How much frustration a ferromagnet on a six-coordinated tetragonal net survives, J = (−1, −0.5, J₃)

Spins 1/2 sit on an infinite six-coordinated tetragonal net. Its 3D cell has four sites (A1 to A4), and A4(0,0,1) is A4 shifted by (0,0,1) cells. Each cell's twelve bonds form three symmetry classes:
class 1, J₁ = −1: A1–A4, A1–A4(0,0,1), A2–A3, A2–A3(0,0,1) (making chains)
class 2, J₂ = −0.5: A1–A2, A1–A3(−1,0,1), A2–A4(0,−1,0), A3–A4(1,−1,0) (making chains)
class 3, J₃ > 0: A1–A1(1,0,0), A2–A2(0,1,0), A3–A3(0,1,0), A4–A4(1,0,0) (making chains)
H = Σ J Sᵢ·Sⱼ counts each bond once, with ħ = 1. Bound J₃*, the largest J₃ at which the fully polarized state is a ground state.

Bounds are rounded outwards (lower ones down, upper ones up), and a tiny safety margin can shift even round values. Gaps and percentages come from the printed bounds.

Let p₁, p₂, p₃ average the singlet projector Π = 1/4 − S·S by class. A cell's energy exceeds the polarized state's by 4p₁ + 2p₂ − 4J₃p₃. Three spins obey aΠ₁₂ + bΠ₂₃ ≥ Π₁₃/(1/a + 1/b) for a, b > 0, like conductances in series. The path A1–A2–A3(0,0,1)–A1(1,0,0) spans a class-3 bond. Sharing each ferromagnetic coupling among that path's symmetry copies gives 1 to its one class-1 bond and 1/4 to each of its two class-2 bonds. So J₃* ≥ 1/(1 + 2 × 4) = 1/9.

To test magnons of long wavelength, tilt the spins by small angles proportional to u = 0, 2, 3, 0 on A1, A2, A3, A4, growing by 5, 0 and 0 per cell along the axes. A bond's Π is then proportional to (Δu)², and by class Σ(Δu)² is 2 × 1² = 2, 4 × 2² = 16 and 2 × 5² = 50. So J₃* ≤ (2 + 0.5 × 16)/50 = 1/5 = 0.2.

Each of these optimized states lies below the polarized one for J₃ over its entry, by interval arithmetic.
state | J₃* ≤
16 unentangled spins, repeated by (2,0,0) (0,2,0) (0,0,1), with p₃ = 0.48 | 0.201
one 16-site cluster, repeated by (2,0,0) (0,2,0) (0,0,1), with p₃ = 0.50 | 0.194
one 16-site cluster joined by four 4-site gates, repeated by (2,0,0) (0,2,0) (0,0,1), with p₃ = 0.52 | 0.190
A search for compact bound states of two, three or four magnons found none that beats one magnon.

Spread the coefficients of 4p₁ + 2p₂ − 4J₃p₃ over a cluster to make an operator W, perhaps with added terms whose weights cancel over equivalent places. If W ≥ 0, then summing its symmetry copies shows that no state lies below the polarized one, so J₃* ≥ J₃. Here are six of 48 clusters tried with tuned weights, each the best trade-off of bound and simplicity in its size range, except V, picked as a weaker contrast:
I, a square: A1, A2, A2(0,1,0), A4
II, a square with four of its 16 neighbours: A1, A2, A2(0,1,0), A4, A1(1,0,0), A4(1,0,0), A3(0,1,0), A3(0,0,1)
III, a hexagon with five of its 20 neighbours: A1, A2, A3, A3(0,1,0), A4(1,0,0), A4, A2(0,1,0), A1(1,0,0), A1(1,0,−1), A1(0,0,−1), A3(0,0,1)
IV, a hexagon with six of its 20 neighbours: A1, A2, A3, A1(1,0,−1), A4(1,0,0), A4, A2(0,1,0), A3(0,1,0), A1(1,0,0), A1(0,0,−1), A2(0,0,−1), A3(0,0,1)
V, a hexagon with six of its 22 neighbours and one further site: A1, A2, A4(0,−1,0), A4(1,−1,0), A2(1,0,0), A1(1,0,0), A3(−1,0,0), A3(−1,0,1), A2(−1,0,0), A3, A3(0,0,1), A4(1,0,0), A1(1,−1,0)
VI, a hexagon with eight of its 22 neighbours: A1, A2, A3, A2(0,0,−1), A1(0,0,−1), A4, A2(0,1,0), A1(1,0,−1), A3(0,1,0), A4(1,0,0), A1(1,0,0), A2(0,1,−1), A3(0,0,1), A4(0,0,−1)
The table has the best J₃ at which a search by Newton's method certified each, to 0.001, with the number of free weights in brackets.
cluster | sites | equal weights | tuned weights | added pair terms | added four-site terms | gap relative to 0.190 | seconds
I | 4 | 0.111 | none free | none free | none free | 42% | <0.1
II | 8 | 0.127 | 0.127 (4) | 0.127 (7) | 0.127 (25) | 33% | 0.6
III | 11 | 0.124 | 0.138 (14) | 0.142 (41) | not run | 25% | 14
IV | 12 | 0.136 | 0.144 (8) | 0.144 (21) | not run | 24% | 2
V | 13 | 0.052 | 0.111 (5) | 0.111 (20) | not run | 42% | 13
VI | 14 | 0.134 | 0.145 (9) | 0.146 (31) | not run | 23% | 22

At J₃ = 0.14, number the sites of IV from 1 to 12 and share out these weights evenly:
Π, class 1, total 4: 1.5 over 1–6, 4–5; 0.3 over 2–3; 0.9 over 2–12, 3–11; 0.4 over 5–9, 6–10; 0.9 over 7–8
Π, class 2, total 2: 0.8 over 1–2, 3–4; 0.9 over 5–8, 6–7; 0.3 over 9–12, 10–11
Π, class 3, total −0.56: −0.1 over 1–9, 4–10; −0.3 over 2–7, 3–8; −0.16 over 5–6
Interval Cholesky factorization proves W ≥ 0.0090 outside the polarized multiplet, where it vanishes, so J₃* ≥ 0.14. The table's 0.144 comes from a separate certificate at that J₃, with the weights tuned to seven decimals.

The best lower bound is the table's entry for VI with added pair terms, whose certificate isn't printed. So 0.146 ≤ J₃* ≤ 0.190. Cluster VI closes 44% of the distance from 1/9 to 0.190. The softest single magnon found would put the threshold at 0.200, which the state of one 16-site cluster joined by four 4-site gates proves too high by at least 0.010.